At which order in the interaction does each density-matrix bound fail? Acrolein (H₂CCHCHO) with C1–C2 at 2.3 Å, (8e, 8o)

The model geometry is planar Cs, with these bond lengths in Å: C1–C2 1.33; C2–C3 1.46; C3–O 1.20; C1–H1 1.08; C1–H2 1.08; C2–H3 1.08; C3–H4 1.11. Angles: C3–C2–C1 122°, O–C3–C2 125°, H3–C2–C1 122°, H1–C1–C2 122°, H2–C1–C2 121°, H4–C3–C2 114°. Dihedrals: O–C3–C2–C1 180°, C3–C2–C1–H1 180°. From there C1–C2 is set to 2.3 Å, the pieces moving rigidly. H is the Coulomb Hamiltonian of 8 electrons in the 8 active orbitals of a ¹A′ CASSCF/6-31G solution, with 11 inner orbitals (11 a′) kept full. The orbitals listed are the canonical Hartree–Fock orbitals of this H. This finite model is defined by its integrals in double precision, and its lower bounds say nothing about the continuum.

Orbitals (Cs labels; main atomic weights):
1 (a′): σ(C2–C3); C3 2p 32%, C2 2p 30%, C2 2s 22%
2 (a″): π(C3–O); O 2p 49%, C3 2p 41%
3 (a′): σ(C1–C2); C1 2p 56%, C2 2p 22%
4 (a″): π(C1–C2); C2 2p 66%, O 2p 20%
5 (a″): π*(C1–C2); C1 2p 85%, C2 2p 10%
6 (a′): σ*(C1–C2); C2 2p 53%, C2 2s 19%
7 (a″): π*(C2–C3, C3–O); C3 2p 57%, O 2p 28%
8 (a′): σ*(C2–C3); C2 2p 35%, C3 2p 26%, C3 2s 22%

The determinant Φ with occupations |22220000⟩ lies at −190.3595 hartree. E is H's lowest singlet eigenvalue, in millihartree (mEh) from there, and −E will be called the correlation energy. Now let F be Φ's Fock operator and H(λ) = F + λ(H − F), with integrals again in double precision. E(λ) is its lowest singlet eigenvalue minus ⟨Φ|H(λ)|Φ⟩. How do the lower bounds on E(λ)/λ² depend on λ?

Energy bounds are rounded outwards (lower ones down, upper ones up). The gaps and percentages that follow come from the printed numbers.

⟨H⟩ is linear in the one- and two-electron density matrices (the moments), so its minimum under conditions that every state obeys is a lower bound, here certified in interval arithmetic. The minimizing moments are called the optimum. With annihilators a, occupations n = a†a and their total N, ⟨B†B⟩ ≥ 0 for any linear combination B of monomials aa (D), a†a† (Q) or a†a (G). For aaa (T1) or a†aa (T2), the three-electron terms cancel in ⟨B†B + BB†⟩ ≥ 0. The moments are spin-invariant, and obey the sum rules ⟨X(N − 8)⟩ = ⟨XS_z⟩ = 0 for X = 1 or a†a.

The orbital energies are −722, −505, −485, −283, −6, 117, 316, 747 mEh. As λ → 0, E/λ² tends to the MP2 energy. In it, moving electrons i,j → a,b gives −c(x² + y² − xy)/Δ, with the repulsion integrals x = (i,a|j,b) and y = (i,b|j,a), the rise Δ in orbital energies, and c = 1, 2 or 4 orderings of the indices. The largest terms are:
3,4 → 5,6: (3,5|4,6) = 8 and (3,6|4,5) = 75, so −4×(8² + 75² − 8×75)/879 = −23.2
3,3 → 6,6: (3,6|3,6) = 117, so −117²/1204 = −11.4
4,4 → 5,5: (4,5|4,5) = 79, so −79²/554 = −11.3
2,2 → 7,7: (2,7|2,7) = 133, so −133²/1642 = −10.8
1,1 → 8,8: (1,8|1,8) = 138, so −138²/2938 = −6.5
4,4 → 7,7: (4,7|4,7) = 78, so −78²/1198 = −5.1
1,4 → 7,8: (1,7|4,8) = −7 and (1,8|4,7) = −51, so −4×(7² + 51² − 7×51)/2068 = −4.4
From unrounded integrals, all terms add up to −97.53 (uncertified).

Bounds on E/λ², from above by the numerically exact full-CI state Ψ, with each gap as a share of that correlation energy. Pauli caps each spin orbital at one electron, and – was not solved. At λ = 2, the lowest state is no longer one that resembles Φ.
λ | weight of Φ | upper | D+Pauli | DQ | DG | DQG | DQG+T1 | DQG+T1+T2
1/32 | 0.99991 | −98.20 | −67434 (68570%) | −413 (321%) | −113.40 (15%) | −108.86 (11%) | −101.32 (3.2%) | –
1/16 | 0.99964 | −98.94 | −34332 (34600%) | −412 (316%) | −114.40 (16%) | −109.80 (11%) | −102.06 (3.2%) | –
1/8 | 0.9985 | −100.6653 | −17726 (17509%) | −412 (309%) | −116.72 (16%) | −112.03 (11%) | −103.82 (3.1%) | −100.6754 (0.010%)
1/4 | 0.9931 | −105.2392 | −9334 (8769%) | −429 (308%) | −122.79 (17%) | −117.95 (12%) | −108.61 (3.2%) | −105.2988 (0.057%)
1/2 | 0.9507 | −122.161 | −5230 (4181%) | −580 (375%) | −144.6 (18%) | −139.25 (14%) | −126.84 (3.8%) | −122.540 (0.31%)
1 | 0.298 | −237.707 | −3183 (1239%) | −1499 (531%) | −265.8 (12%) | −258.7 (8.8%) | −245.28 (3.2%) | −239.320 (0.68%)
2 | 0.003 | −380.16 | −1939 (410%) | −1542 (306%) | −403.3 (6.1%) | −396.22 (4.2%) | −385.90 (1.5%) | −382.54 (0.63%)
−1/2 | 0.9730 | −94.6669 | −9530 (9967%) | −618 (553%) | −109.52 (16%) | −106.89 (13%) | −99.45 (5.1%) | −94.8151 (0.16%)
−1 | 0.763 | −108.980 | −5566 (5007%) | −2496 (2190%) | −129.8 (19%) | −127.58 (17%) | −118.05 (8.3%) | −110.098 (1.0%)
seconds at λ = 1 | – | – | 0.1 | 0.1 | 0.2 | 0.2 | 0.5 | 3.9

If a gap in E goes as λᵖ, then doubling λ multiplies the gap in E/λ² by 2ᵖ⁻².
conditions | λ | p
D+Pauli | 1/32 to 1/16 | 2 + log₂(34233.06/67335.8) = 1.0
DQ | 1/32 to 1/16 | 2 + log₂(313.06/314.8) = 2.0
DG | 1/32 to 1/16 | 2 + log₂(15.46/15.20) = 2.0
DQG | 1/32 to 1/16 | 2 + log₂(10.86/10.66) = 2.0
DQG+T1 | 1/32 to 1/16 | 2 + log₂(3.12/3.12) = 2.0
DQG+T1+T2 | 1/8 to 1/4 | 2 + log₂(0.0596/0.0101) = 4.6
To judge by these couplings: D+Pauli fails already at first order; DQ, DG, DQG and DQG+T1 get the second-order (MP2) term wrong; DQG+T1+T2 has an error that falls much faster than λ².

An eigenvalue is the least value of a condition's mean square over B with coefficients of norm 1. These are uncertified, like the moments below (– if above −10⁻⁵).
λ | 1/8 | 1/4 | 1/2 | 1 | 2 | −1/2 | −1
G at the DQ optimum | −0.024 | −0.10 | −0.54 | −3.0 | −3.0 | −0.53 | −3.0
T1 at the DQG optimum | −0.00014 | −0.00065 | −0.0045 | −0.024 | −0.14 | −0.0017 | −0.0075
T2 at the DQG optimum | −0.00026 | −0.0011 | −0.0058 | −0.035 | −0.19 | −0.0034 | −0.016

At λ = 1/4, the DQ optimum violates G, for example on orbitals 3 [σ(C1–C2)], 4 [π(C1–C2)], 5 [π*(C1–C2)] and 6 [σ*(C1–C2)]. Take B₁ = a†₆↓a₃↓, B₂ = a†₄↑a₅↑ and B₃ = a†₃↑a₆↑.
rounded mean of | Ψ | DQ
B₁†B₁ = n₃↓(1−n₆↓) = n₃↓ − n₃↓n₆↓ | 0.998 | 0.992
B₂†B₂ = (1−n₄↑)n₅↑ = n₅↑ − n₄↑n₅↑ | 0.003 | 0.009
B₃†B₃ = (1−n₃↑)n₆↑ = n₆↑ − n₃↑n₆↑ | 0.002 | 0.008
B₁†B₂ = a†₃↓a₆↓a†₄↑a₅↑ = −a†₃↓a†₄↑a₆↓a₅↑ | −0.025 | −0.092
B₁†B₃ = a†₃↓a₆↓a†₃↑a₆↑ = a†₃↑a†₃↓a₆↓a₆↑ | −0.025 | −0.088
B₂†B₃ = a†₅↑a₄↑a†₃↑a₆↑ = −a†₃↑a†₅↑a₆↑a₄↑ | 0.001 | −0.001
For B = B₁ + 4B₂ + 4B₃, the last column gives ⟨B†B⟩ = 0.992 + 16×0.009 + 16×0.008 − 8×0.092 − 8×0.088 − 32×0.001 = −0.208, against 0.710 in Ψ.

At λ = 1/4, the DQG optimum violates T1, for example on orbitals 2 [π(C3–O)], 4 [π(C1–C2)] and 7 [π*(C2–C3, C3–O)]. For B = a₇↑a₄↑a₂↓ (braces are anticommutators), {B†, B} = n₂↓n₄↑n₇↑ + (1−n₂↓)(1−n₄↑)(1−n₇↑) = 1 − n₂↓ − n₄↑ − n₇↑ + n₂↓n₄↑ + n₂↓n₇↑ + n₄↑n₇↑ has the mean 0.00019 in Ψ, but −0.00018 in that optimum.

At λ = 1/4, the DQG optimum violates T2, for example on orbitals 3 [σ(C1–C2)], 4 [π(C1–C2)], 5 [π*(C1–C2)] and 6 [σ*(C1–C2)]. Take B₁ = a†₃↓a₅↓a₃↑ and B₂ = a†₄↑a₆↑a₃↑.
rounded mean of | Ψ | DQG
{B₁†, B₁} = n₃↑(1−n₃↓)n₅↓ + (1−n₃↑)n₃↓(1−n₅↓) = n₃↓ − n₃↑n₃↓ + n₃↑n₅↓ − n₃↓n₅↓ | 0.00110 | 0.00099
{B₂†, B₂} = n₃↑(1−n₄↑)n₆↑ + (1−n₃↑)n₄↑(1−n₆↑) | 0.00028 | 0.00011
{B₁†, B₂} = −[n₃↑ + (1−n₃↑)]a†₄↑a†₅↓a₆↑a₃↓ = −a†₄↑a†₅↓a₆↑a₃↓ | −0.00042 | −0.00063
In the last column the cross term's size exceeds the Cauchy–Schwarz limit √(0.00099×0.00011) = 0.00033. For B = B₁ + 2B₂, ⟨B†B + BB†⟩ = 0.00099 + 4×0.00011 − 4×0.00063 = −0.00109, against 0.00054 in Ψ.

At λ = 2, the DQ optimum violates G, for example on orbitals 1 [σ(C2–C3)], 3 [σ(C1–C2)] and 8 [σ*(C2–C3)]. Take B₁ = a†₈↑a₃↓ and B₂ = a†₁↑a₃↓.
rounded mean of | Ψ | DQ
B₁†B₁ = n₃↓(1−n₈↑) = n₃↓ − n₃↓n₈↑ | 0.456 | −0.202
B₂†B₂ = (1−n₁↑)n₃↓ = n₃↓ − n₁↑n₃↓ | 0.099 | −0.211
B₁†B₂ = −n₃↓a†₁↑a₈↑ | 0.008 | −0.705
The last column's −0.211 for B₂ is already impossible, and the cross term makes it worse. For B = B₁ + B₂, ⟨B†B⟩ = −0.202 − 0.211 − 2×0.705 = −1.823, against 0.571 in Ψ.

At λ = −1, the DG optimum violates Q, for example on orbitals 2 [π(C3–O)], 4 [π(C1–C2)], 5 [π*(C1–C2)] and 7 [π*(C2–C3, C3–O)]. Take B₁ = a†₇↑a†₇↓, B₂ = a†₄↑a†₅↓ and B₃ = a†₂↑a†₂↓.
rounded mean of | Ψ | DG
B₁†B₁ = (1−n₇↑)(1−n₇↓) = 1 − n₇↑ − n₇↓ + n₇↑n₇↓ | 0.9865 | 0.9844
B₂†B₂ = (1−n₄↑)(1−n₅↓) = 1 − n₄↑ − n₅↓ + n₄↑n₅↓ | 0.0573 | 0.0498
B₃†B₃ = (1−n₂↑)(1−n₂↓) = 1 − n₂↑ − n₂↓ + n₂↑n₂↓ | 0.0106 | 0.0224
B₁†B₂ = a₇↓a₇↑a†₄↑a†₅↓ = a†₄↑a†₅↓a₇↓a₇↑ | 0.0077 | 0.0062
B₁†B₃ = a₇↓a₇↑a†₂↑a†₂↓ = a†₂↑a†₂↓a₇↓a₇↑ | 0.0583 | 0.0777
B₂†B₃ = a₅↓a₄↑a†₂↑a†₂↓ = a†₂↑a†₂↓a₅↓a₄↑ | −0.0167 | −0.0341
For B = B₁ − 5B₂ − 8B₃, the last column gives ⟨B†B⟩ = 0.9844 + 25×0.0498 + 64×0.0224 − 10×0.0062 − 16×0.0777 − 80×0.0341 = −0.3702, against 0.7516 in Ψ.

The DQ gap is 45 times the DG gap with repulsion (λ = 1), and 115 times it with attraction (λ = −1).